The 0–0 Franck–Condon factor for ²⁴Mg²⁸Si → ²⁴Mg²⁸Si⁺

In the photoionization of ²⁴Mg²⁸Si, each electronic state has a vibrational Hamiltonian H = −B d²/dρ² + V on ρ = r/rₑ > 0, where r is the bond length and z = 1 − 1/ρ. In cm⁻¹, for the reduced mass 12.914 u, without rotation or electron spin:

²⁴Mg²⁸Si (³Σ⁻): rₑ = 2.553 Å, B = 0.2003, V = 125800z² − 160000z³ − 293000z⁴ − 508000z⁵ + 4500000z⁶, fitted to CCSD(T)/def2-TZVPP energies from 2.25 to 3.16 Å.
²⁴Mg²⁸Si⁺ (²Π): rₑ = 2.714 Å, B = 0.1772, V = 110900z² − 110000z³ − 77000z⁴ − 105000z⁵ + 2000000z⁶, fitted to CCSD(T)/def2-TZVPP energies from 2.38 to 3.31 Å.

Outside those ranges each V is only made to keep a single well. These rounded numbers define the problem. Use energy bounds to enclose q, the squared overlap in r of the two exact ground states. All claims are about this model, not about experiment.

Bounds, including any figure marked "at least", are rounded outwards (lower ones down, upper ones up), with Eckart's ε − L and α rounded up, and β − L down. Percentages, ratios and ⟨V⟩ (as ε less the kinetic energy) come from the printed numbers, but ε − L for several functions does not.

If a trial state has energy ε, and L ≤ E₀ and ε < β ≤ E₁, then Eckart's inequality limits its angle α from the ground state: sin²α ≤ (ε − L)/(β − L), in radians. A better L is Temple's, ε − σ²/(β − ε), where σ² is the energy variance. Kratzer's potential D(z − η)² supplies a first L, and β, through its levels D(1 − η)²(1 − g/n²), with g = D/B and n = v + ½ + √(g + ¼).

For ²⁴Mg²⁸Si, V ≥ 74370(z − 0.0005)² − 0.05 (g = 371290) gives L = 121.7, and V ≥ 74800(z − 0.002)² − 1 gives β = 363.4. The state ρ^788.97 exp(−787ρ) has kinetic energy 0.2003·787²/1576.94 = 78.671 and ⟨V⟩ ≈ 79.319, so ε ≤ 157.990. Then sin²α ≤ 36.3/241.7, and α ≤ 0.398. Its energy variance is 40.42, so Temple's bound is L = 157.792, which gives sin²α ≤ 0.198/205.6 and α ≤ 0.0311. On a grid, uncertified, α = 0.0069.

For ²⁴Mg²⁸Si⁺, V ≥ 84200(z − 0.0003)² − 0.04 (g = 475170) gives L = 121.9, and V ≥ 84000z² gives β = 364.8. The state ρ^789.75 exp(−788ρ) has kinetic energy 0.1772·788²/1578.5 = 69.7062 and ⟨V⟩ ≈ 70.1178, so ε ≤ 139.8240. Then sin²α ≤ 18.0/242.9, and α ≤ 0.276. Its energy variance is 18.71, so Temple's bound is L = 139.7407, which gives sin²α ≤ 0.0833/225.0 and α ≤ 0.0193. On a grid, uncertified, α = 0.0052.

In r the trial states decay as exp(−308.26479r) and exp(−290.34635r), and peak at 2.5594 and 2.7200 Å. With I(n, k) = Γ(n)/kⁿ their overlap is

I(1579.72, 598.61114)/√(I(1578.94, 616.52958)·I(1580.5, 580.6927)) ≈ 0.48115 ≈ cos 1.06883.

Angles between states obey the triangle inequality, so with Temple's bounds the exact states are 1.06883 ± 0.0504 apart, and 0.190 ≤ q ≤ 0.276. The table's later rows mix in neighbouring powers of ρ, equally on both sides, and θ is the angle between the two trial states.

functions | L from | ε − L of ²⁴Mg²⁸Si | α of ²⁴Mg²⁸Si | ε − L of ²⁴Mg²⁸Si⁺ | α of ²⁴Mg²⁸Si⁺ | θ | q | width/0.232883 | time
1 | Kratzer | 36.3 | 0.398 | 18.0 | 0.276 | 1.0688 | [0.00, 0.86] | 369% | –
1 | Temple | 0.198 | 0.0311 | 0.0833 | 0.0193 | 1.06883 | [0.190, 0.276] | 37% | 7 ms
3 | Temple | 0.198 | 0.0311 | 0.0826 | 0.0192 | 1.06892 | [0.190, 0.276] | 37% | 9 ms
5 | Temple | 0.000181 | 0.000939 | 3.21×10⁻⁵ | 0.000378 | 1.067262 | [0.2317, 0.2340] | 0.99% | 20 ms
7 | Temple | 1.47×10⁻⁵ | 0.000268 | 8.77×10⁻⁷ | 6.25×10⁻⁵ | 1.0672352 | [0.23257, 0.23314] | 0.24% | 30 ms
9 | Temple | 1.52×10⁻⁷ | 2.73×10⁻⁵ | 9.78×10⁻⁹ | 6.60×10⁻⁶ | 1.06723332 | [0.232825, 0.232883] | 0.025% | 40 ms

Three functions gain almost nothing over one. From 1 to 9 functions the sum of Temple's two gaps shrinks 1700000-fold, but that of the angles, which go as their square roots, only 1500-fold. In the last row ²⁴Mg²⁸Si contributes 81% of the total. Harmonic states exp(−a(r − rₑ)²/2), with a₁ = 121.590 and a₂ = 107.402 Å⁻² and centres 0.161 Å apart, would give q = [2√(a₁a₂)/(a₁ + a₂)]·exp(−0.161²a₁a₂/(a₁ + a₂)) ≈ 0.22760, too low by at least 0.0052. In the Franck–Condon approximation, at least 76.7% of the transitions leave ²⁴Mg²⁸Si⁺ vibrationally excited. The nine functions put the zero-point energies in [157.94605, 157.94606] and [139.80175, 139.80176], so it changes by an amount in [−18.14431, −18.14429] cm⁻¹.

Gaps and ratios use the printed bounds unless stated. Intermediate decimals and uncertified values are each rounded from full precision.